Three lower bounds compared for a cosh-type well in three-dimensional hyperbolic space

(a) A particle in three-dimensional hyperbolic space of curvature −1 has H = −∇² + V with V = cosh²r − 8 sech²r (ħ²/2m = 1), where r is the distance from a fixed point. E₀ is its lowest energy. Bound E₀ by a solvable potential, by a factorization and by Temple's inequality.
(b) As in (a), with V = cosh²r − 12 sech²r.

Bounds are rounded outwards (lower ones down, upper ones up), and energy variances are rounded up. Gaps, percentages and ratios of misses come from the rounded numbers as printed.

(a) The ground state has no node, so work among radial states. Here ∇²ψ = ψ″ + 2ψ′ coth r, with weight sinh²r. Put y = sech²r ∈ (0, 1], so that y′ = −2y tanh r, tanh²r = 1 − y and V = 1/y − 8y.

The Pöschl–Teller potential V₀ = −12y has levels eₙ = 1 − (2 − 2n)² for n < 1, and a continuum from 1. Since
  y(V − V₀ − 4) = 1 − 4y + 4y² = 4(y − 1/2)² ≥ 0
min–max gives E₀ ≥ −3 + 4 = 1.

For real W(r), integrating ‖ψ′ + Wψ‖² by parts gives H = A†A + U, with A = d/dr + W and U = V + div W − W², where div W = W′ + 2W coth r. As A†A ≥ 0, E₀ ≥ inf U, and a number lies under U if the difference can be written with no negative term. With W = (a + by + ky²) tanh r, U = 1/y + 2a − a² + (a² − 2ab + a − 8)y + (2ab − 2ak − b² + 3b − 2k)y² + (2ak + b² − 2bk + 5k)y³ + (2bk − k²)y⁴ + k²y⁵, and inf U is largest near a = 3.88, b = −2.13 and k = 1.13. For W = (39/10 − 11y/5 + 6y²/5) tanh r,
  div W = 39/5 + 39y/10 − 9y² + 6y³ and W² = 1521/100 − 3237y/100 + 784y²/25 − 487y³/25 + 168y⁴/25 − 36y⁵/25
  U = 1/y − 741/100 + 2827y/100 − 1009y²/25 + 637y³/25 − 168y⁴/25 + 36y⁵/25
  y(U − 11/8) = 1 − 1757y/200 + 2827y²/100 − 1009y³/25 + 637y⁴/25 − 168y⁵/25 + 36y⁶/25 = (y − 1/3)²[(y − 3/4)²[(36/25)(y − 5/4)² + 809/130] + (2209/325)(y − 295/376)²] + 1/180 + 7y/1800 ≥ 0
so E₀ ≥ 11/8 = 1.375.

Let E₁ be the next level in this sector. The Pöschl–Teller potential V₀ = −20y has levels eₙ = 1 − (3 − 2n)² for n < 3/2, and a continuum from 1. Since
  y(V − V₀ − 34/5) = 1 − 34y/5 + 12y² = 12(y − 17/60)² + 11/300 ≥ 0
min–max gives E₁ ≥ 34/5. If E₁ ≥ ρ, then (H − E₀)(H − ρ) ≥ 0, so a state of mean energy η < ρ and variance σ² gives Temple's bounds η − σ²/(ρ − η) ≤ E₀ ≤ η.

For ψ = (1 − y/2)φ with φ = sech⁴r, (H − 2)ψ = (1/y − 21/2 + 25y − 17y²)φ. Averaging over the normalized φ², ⟨yⁿ⁺¹⟩/⟨yⁿ⟩ = 2(n + 3)/(2n + 9), so ⟨1/y²⟩ = 35/8, ⟨1/y⟩ = 7/4, ⟨y⟩ = 2/3, ⟨y²⟩ = 16/33, ⟨y³⟩ = 160/429 and ⟨y⁴⟩ = 128/429. Then
  ‖ψ‖² = ⟨1 − y + y²/4⟩ = 1 − 2/3 + 4/33 = 5/11
  (ψ, (H − 2)ψ) = ⟨1/y − 11 + 121y/4 − 59y²/2 + 17y³/2⟩ = 7/4 − 11 + 121/6 − 472/33 + 1360/429 = −371/1716
  ‖(H − 2)ψ‖² = ⟨1/y² − 21/y + 641/4 − 559y + 982y² − 850y³ + 289y⁴⟩ = 35/8 − 147/4 + 641/4 − 1118/3 + 15712/33 − 136000/429 + 36992/429 = 13/24
so η = 2 + (−371/1716)/(5/11) = 1189/780 and σ² = (13/24)/(5/11) − (371/780)² < 0.966. Thus E₀ ≥ 1189/780 − 0.966/(34/5 − 1189/780) > 1.341.

So 1.375 ≤ E₀ ≤ 1.525, a gap of 1.8% of the zero-point energy (8.50). Numerically (uncertified) E₀ ≈ 1.4982. On the same scale the lower bounds 1.000, 1.375 and 1.341 miss it by 5.9%, 1.4% and 1.8%, and the upper by 0.32%. Here the factorization comes 0.1572/0.1232 ≈ 1.3 times closer than Temple's inequality.

(b) Put y = sech²r ∈ (0, 1], so that y′ = −2y tanh r, tanh²r = 1 − y and V = 1/y − 12y.

The Pöschl–Teller potential V₀ = −130y/9 has levels eₙ = 1 − (7/3 − 2n)² for n < 7/6, and a continuum from 1. Since
  y(V − V₀ − 25/8) = 1 − 25y/8 + 22y²/9 = (22/9)(y − 225/352)² + 7/5632 ≥ 0
min–max gives E₀ ≥ −40/9 + 25/8 = −95/72.

With W = (a + by) tanh r, U = 1/y + 2a − a² + (a² − 2ab + a − 12)y + (2ab − b² + 3b)y² + b²y³, and inf U is largest near a = 3.69 and b = −0.404. For W = (18/5 − 3y/10) tanh r,
  div W = 36/5 + 18y/5 − 9y²/10 and W² = 324/25 − 378y/25 + 9y²/4 − 9y³/100
  U = 1/y − 144/25 + 168y/25 − 63y²/20 + 9y³/100
  y(U + 6/5) = 1 − 114y/25 + 168y²/25 − 63y³/20 + 9y⁴/100 = (y − 1/2)²[(1 − y)(297/100 − 9y/100) + 69/475] + (3969/7600)(y − 41/63)² ≥ 0
so E₀ ≥ −6/5 = −1.2.

The Pöschl–Teller potential V₀ = −20y has levels eₙ = 1 − (3 − 2n)² for n < 3/2, and a continuum from 1. Since
  y(V − V₀ − 28/5) = 1 − 28y/5 + 8y² = 8(y − 7/20)² + 1/50 ≥ 0
min–max gives E₁ ≥ 28/5.

For ψ = (1 − y/4)φ with φ = sech⁴r, (H + 1)ψ = (1/y − 29/4 + 55y/4 − 15y²/2)φ. Averaging over the normalized φ², ⟨yⁿ⁺¹⟩/⟨yⁿ⟩ = 2(n + 3)/(2n + 9), so ⟨1/y²⟩ = 35/8, ⟨1/y⟩ = 7/4, ⟨y⟩ = 2/3, ⟨y²⟩ = 16/33, ⟨y³⟩ = 160/429 and ⟨y⁴⟩ = 128/429. Then
  ‖ψ‖² = ⟨1 − y/2 + y²/16⟩ = 1 − 1/3 + 1/33 = 23/33
  (ψ, (H + 1)ψ) = ⟨1/y − 15/2 + 249y/16 − 175y²/16 + 15y³/8⟩ = 7/4 − 15/2 + 83/8 − 175/33 + 100/143 = 73/3432
  ‖(H + 1)ψ‖² = ⟨1/y² − 29/(2y) + 1281/16 − 1715y/8 + 4765y²/16 − 825y³/4 + 225y⁴/4⟩ = 35/8 − 203/8 + 1281/16 − 1715/12 + 4765/33 − 1000/13 + 2400/143 = 915/2288
so η = −1 + (73/3432)/(23/33) = −2319/2392 and σ² = (915/2288)/(23/33) − (73/2392)² < 0.573. Thus E₀ ≥ −2319/2392 − 0.573/(28/5 + 2319/2392) > −1.057.

So −1.057 ≤ E₀ ≤ −0.969, a gap of 0.88% of the zero-point energy (10.0). Numerically (uncertified) E₀ ≈ −0.9890. On the same scale the lower bounds −1.320, −1.200 and −1.057 miss it by 3.3%, 2.1% and 0.68%, and the upper by 0.20%. Here Temple's inequality comes 0.211/0.068 ≈ 3.1 times closer than the factorization.